Bounds on the pair-binding energy of a 10-site piece of the triangular lattice in the attractive Hubbard model

The sites, with one orbital each, lie on a triangular grid:

 1   2
   3   4   5
 6   7   8   9
      10

The 17 nearest-neighbour bonds are 1–2–3–4–5, 6–7–8–9, 1–3, 2–4, 3–6, 3–7, 4–7, 4–8, 5–8, 5–9, 7–10 and 8–10. The Hamiltonian is H = −t Σ hᵢⱼ + U Σ nᵢ↑nᵢ↓, where hᵢⱼ = Σσ (c†ᵢσ cⱼσ + h.c.) hops along a bond. Here t = 1 and U = −4, so energies are in units of t.

E(N) is the lowest energy of this finite lattice model with N electrons and any spin. We bound Δ = E(10) + E(8) − 2E(9).

Bounds are rounded outwards (lower ones down, upper ones up). Differences and percentages come from the printed numbers.

The one-electron levels are −3.870, −2.170, −1.261, −0.311, −0.044, 1, 1.181, 1.481, 1.820 and 2.174, so nine free electrons leave an open shell, with one in the orbital at −0.044. Site by site, the frontier orbital is (0.51, −0.06, 0.08, −0.60, −0.06, 0.22, −0.07, 0.08, 0.51, 0.22) at −0.044.

energy | N = 8 | N = 9 | N = 10 | second difference
free electrons | −15.224 | −15.268 | −15.312 | 0.000
least interaction energy | −16 | −16 | −20 | −4
best determinant found (upper bounds) | −22.799 | −24.233 | −27.037 | −1.370
Lanczos vector (upper bounds) | −24.260 | −25.502 | −28.150 | −1.406

The Lanczos vectors have spins 0, 1/2 and 0. To prove Δ < 0, a lower bound on E(9) must exceed the mean of its neighbours' upper bounds, −26.205. For each N we minimize ⟨H⟩ over moments for which ⟨A†B⟩ is a positive semidefinite matrix and ⟨A†(Σnᵢ − N)⟩ = 0, averaging over the symmetry (1↔9, 2↔5, 3↔8, 6↔10), and verify the dual solution in interval arithmetic. For N = 9 every multiplet has a member with total Sᶻ = ½, so that is fixed too. Rung 0 draws A and B from 1, cᵢσ, nᵢ, nᵢ↑nᵢ↓, cᵢ↑cᵢ↓ and the spins Sᵢ, and each later rung adds a family, all together with adjoints, spin-rotated images and i ↔ j.

rung | added | most moments | seconds | E(8) ≥ | E(9) ≥ | E(10) ≥ | Δ ≥ | Δ ≤
0 | – | 331 | 0.1 | −31.225 | −31.269 | −35.313 | −15.534 | 10.128
1 | nᵢ↓cᵢ↑ on the 10 sites | 473 | 0.2 | −25.248 | −26.694 | −29.172 | −3.416 | 0.978
2 | c†ⱼ↓cᵢ↑cᵢ↓ on the 17 bonds | 1481 | 1.8 | −25.121 | −26.464 | −28.948 | −3.065 | 0.518
3 | nᵢcⱼ↑ on the 17 bonds | 3101 | 11 | −24.585 | −26.004 | −28.440 | −2.021 | −0.402
4 | c†ᵢσ cⱼσ′ and cᵢσ cⱼσ′ on the 17 bonds | 4391 | 32 | −24.567 | −25.984 | −28.426 | −1.989 | −0.442

Rung 3 is the first to prove Δ < 0, so no chemical potential makes N = 9 the ground state. Moving one electron between two separate copies that hold 9 each lowers their total energy by 0.442 to 1.989. The last brackets on the three energies are 0.307, 0.482 and 0.276 wide, which makes that on Δ 1.547 wide, or 110% of the trial states' |Δ|.

Rung 2 gives these bounds when it is told less about the sector. With only the mean number fixed, it admits an equal mixture of 8 and 10 electrons, so no list of operators could prove Δ < 0.

rung 2 with | E(8) ≥ | E(9) ≥ | E(10) ≥ | Δ ≥ | Δ ≤
no condition on Sᶻ | −25.121 | −27.143 | −28.948 | −3.065 | 1.876
only ⟨Σnᵢ⟩ = N | −25.128 | −27.150 | −28.952 | −3.076 | 1.890

These are some of the last rung's uncertified moments, with the symmetry-averaged trial states' in brackets.

moment | N = 8 | N = 9 | N = 10
⟨n₁⟩ | 0.701 (0.618) | 0.992 (0.925) | 1.257 (1.296)
⟨n₂⟩ | 0.812 (0.859) | 0.785 (0.745) | 0.753 (0.676)
⟨n₃⟩ | 0.697 (0.677) | 0.707 (0.626) | 0.656 (0.601)
⟨n₄⟩ | 0.627 (0.514) | 0.883 (0.814) | 1.155 (1.264)
⟨n₆⟩ | 1.090 (1.226) | 1.174 (1.451) | 1.399 (1.473)
⟨n₇⟩ | 0.771 (0.728) | 0.798 (0.693) | 0.716 (0.644)
Σ⟨nᵢ↑nᵢ↓⟩ | 2.839 (2.780) | 3.178 (3.041) | 3.838 (3.782)

Around other electron numbers, rung 2 gives:

N | E(N) ≥ | E(N) ≤ | Δ ≥ | trial Δ | Δ ≤
5 | −17.521 | −16.926 | – | – | –
6 | −20.621 | −20.045 | 0.236 | 1.727 | 2.879
7 | −22.333 | −21.437 | −2.868 | −1.431 | 0.361
8 | −25.121 | −24.260 | −0.277 | 1.581 | 3.303
9 | −26.464 | −25.502 | −3.065 | −1.406 | 0.518
10 | −28.948 | −28.150 | −0.096 | 1.919 | 3.515
11 | −29.932 | −28.879 | −3.209 | −1.531 | 0.575
12 | −32.019 | −31.139 | −0.437 | 1.591 | 3.351
13 | −32.783 | −31.808 | – | – | –